The scattering parameter of the finite-range potential (1 − 3r²)² in four dimensions, ℓ = 0, bounded by its Born series

In the continuum in four dimensions, H = −∇² + g v(r) (ħ = 1, mass ½), with v(r) = (1 − 3r²)² for r < 1 and v = 0 beyond. At zero energy and ℓ = 0 the radial function R approaches 1 − a/r². How tightly do N Born terms confine a at g = 30 and g = −4.4, and what changes with ℓ = 1?

Bounds are rounded outwards (lower ones down, upper ones up), as is the limit on the eigenvalues x, but coefficients in formulas go to the nearest. Percentages, except shares of μ, come from the printed numbers.

Expand R = Σ(−g)ⁿfₙ from the free solution f₀ = 1. Later orders are bounded and solve −fₙ₊₁″ − 3fₙ₊₁′/r = v fₙ with fₙ₊₁′(1) = −2fₙ₊₁(1). Then a = m₀g − m₁g² + m₂g³ − …, with mₙ = fₙ₊₁(1).

v f₀ = 1 − 6r² + 9r⁴
f₁ = 1/4 − r²/8 + r⁴/4 − 3r⁶/16
m₀ = 3/16 = 0.1875
v f₁ = 1/4 − 13r²/8 + 13r⁴/4 − 45r⁶/16 + 27r⁸/8 − 27r¹⁰/16
f₂ = 203/3840 − r²/32 + 13r⁴/192 − 13r⁶/192 + 9r⁸/256 − 9r¹⁰/320 + 9r¹²/896
m₁ = 13/336 ≈ 0.03869048
v f₂ = 203/3840 − 223r²/640 + 2807r⁴/3840 − 145r⁶/192 + 269r⁸/256 − 543r¹⁰/640 + 4437r¹²/8960 − 351r¹⁴/1120 + 81r¹⁶/896
f₃ = 6191/564480 − 203r²/30720 + 223r⁴/15360 − 2807r⁶/184320 + 29r⁸/3072 − 269r¹⁰/30720 + 181r¹²/35840 − 4437r¹⁴/2007040 + 39r¹⁶/35840 − 9r¹⁸/35840
m₂ = 6889/860160 ≈ 0.008008975
m₃ = 1223737/738017280, m₄ ≈ 0.0003432974, m₅ ≈ 0.00007107548

These are moments of a positive measure μ on the eigenvalues x of the Birman–Schwinger kernel K = √v (−∇²)⁻¹ √v, and a = ∫ g dμ/(1 + gx). Here Tr K = 1/4 = 0.25 and Tr K² = 83/1920 ≈ 0.043229, which exceeds each x², so 0 < x < 1/4.8. For g > −4.8, Jensen's inequality for dμ shows that (3g/16)/(1 + 13g/63) is below a for repulsion and above it for attraction. For x dμ it gives a ≤ 3g/16 − (13g²/336)/(1 + 6889g/33280). For (1 − 4.8x)dμ, whose mean is (m₁ − 4.8m₂)/(m₀ − 4.8m₁) = 133/960, it gives a ≥ (5g/938)/(1 + 133g/960) + (1367g/7504)/(1 + 5g/24). With m₀m₂ − m₁² = 1367/289013760, m₀m₃ − m₁m₂ = 17035/16531587072 and m₁m₃ − m₂² ≈ 1.0598×10⁻⁸, the two-point Gauss rule sharpens the first formula to (3g/16 + 0.00215828g²)/(1 + 85175g/390962 + 0.00224071g²). Decimals are shown rounded, while these formulas, the Born sums and the bounds use unrounded ones. The tables use such rules for N moments, fixing nodes at the ends of the range as needed (Radau, Lobatto), and gaps are relative to a as found by direct integration.

At g = 30 the series diverges, its radius being below m₀/m₁ ≈ 4.846:
N | Born sum | lower | upper | gap
1 | 5.625 | 0.775 | 5.63 | 613%
2 | −29.20 | 0.782 | 0.823 | 5.2%
3 | 187.0 | 0.7848 | 0.7955 | 1.4%
4 | −1156 | 0.79220 | 0.7949 | 0.34%
5 | 7186 | 0.792218 | 0.792323 | 0.013%
6 | −44630 | 0.7922998 | 0.792319 | 0.0024%
Direct integration (uncertified) gives 0.7923012, so the upper bound has 96% of the slack at N = 4. The hard sphere's a ≤ 1 beats the upper bound up to N = 1.

At g = −4.4 the sector has no bound state, since 4.4 < 4.8:
N | Born sum | lower | upper | gap
1 | −0.8250 | −9.90 | −0.82 | 98%
2 | −1.574 | −9.82 | −8.96 | 9.3%
3 | −2.256 | −9.68 | −9.222 | 5.0%
4 | −2.878 | −9.35 | −9.23646 | 1.2%
5 | −3.444 | −9.2378 | −9.2365773 | 0.013%
6 | −3.960 | −9.236625 | −9.236581446 | 0.00047%
Direct integration (uncertified) gives −9.236581500, so the four-term sum misses by 69% and the Gauss rule by 0.0013%.

With ℓ = 1, R approaches r − a/r³, R/r = Σ(−g)ⁿfₙ, f₀ = 1 and −fₙ₊₁″ − 5fₙ₊₁′/r = v fₙ with fₙ₊₁′(1) = −4fₙ₊₁(1):
v f₀ = 1 − 6r² + 9r⁴
f₁ = 1/8 − r²/12 + 3r⁴/16 − 3r⁶/20
m₀ = 19/240 ≈ 0.07916667
v f₁ = 1/8 − 5r²/6 + 29r⁴/16 − 81r⁶/40 + 207r⁸/80 − 27r¹⁰/20
f₂ = 79/6400 − r²/96 + 5r⁴/192 − 29r⁶/960 + 27r⁸/1280 − 207r¹⁰/11200 + 9r¹²/1280
m₁ = 199/26880 ≈ 0.007403274
v f₂ = 79/6400 − 811r²/9600 + 3833r⁴/19200 − 269r⁶/960 + 559r⁸/1280 − 9339r¹⁰/22400 + 3447r¹²/11200 − 4671r¹⁴/22400 + 81r¹⁶/1280
f₃ = 105971/90316800 − 79r²/76800 + 811r⁴/307200 − 3833r⁶/1152000 + 269r⁸/92160 − 559r¹⁰/179200 + 3113r¹²/1433600 − 383r¹⁴/313600 + 4671r¹⁶/7168000 − 9r¹⁸/56320
m₂ = 70843/101376000 ≈ 0.0006988143
m₃ ≈ 0.00006601431
Now Tr K = 1/8 = 0.125, so 0 < x < 1/8. For g > −8, 0.0731139g/(1 + 0.0909085g) + 0.00605280g/(1 + g/8) ≤ a ≤ 19g/240 − (199g²/26880)/(1 + 0.0943926g). At g = 30 that is 0.6267 ≤ a ≤ 0.6362, around the integrated 0.633878, a gap of 1.5% instead of 1.4%. The Gauss rule (19g/240 + 0.000695891g²)/(1 + 0.102305g + 0.000739950g²) gives a ≥ 0.633839. Numerically, the largest x is 1/10.58 instead of 1/4.830, and its share of μ 99% instead of 99.6%.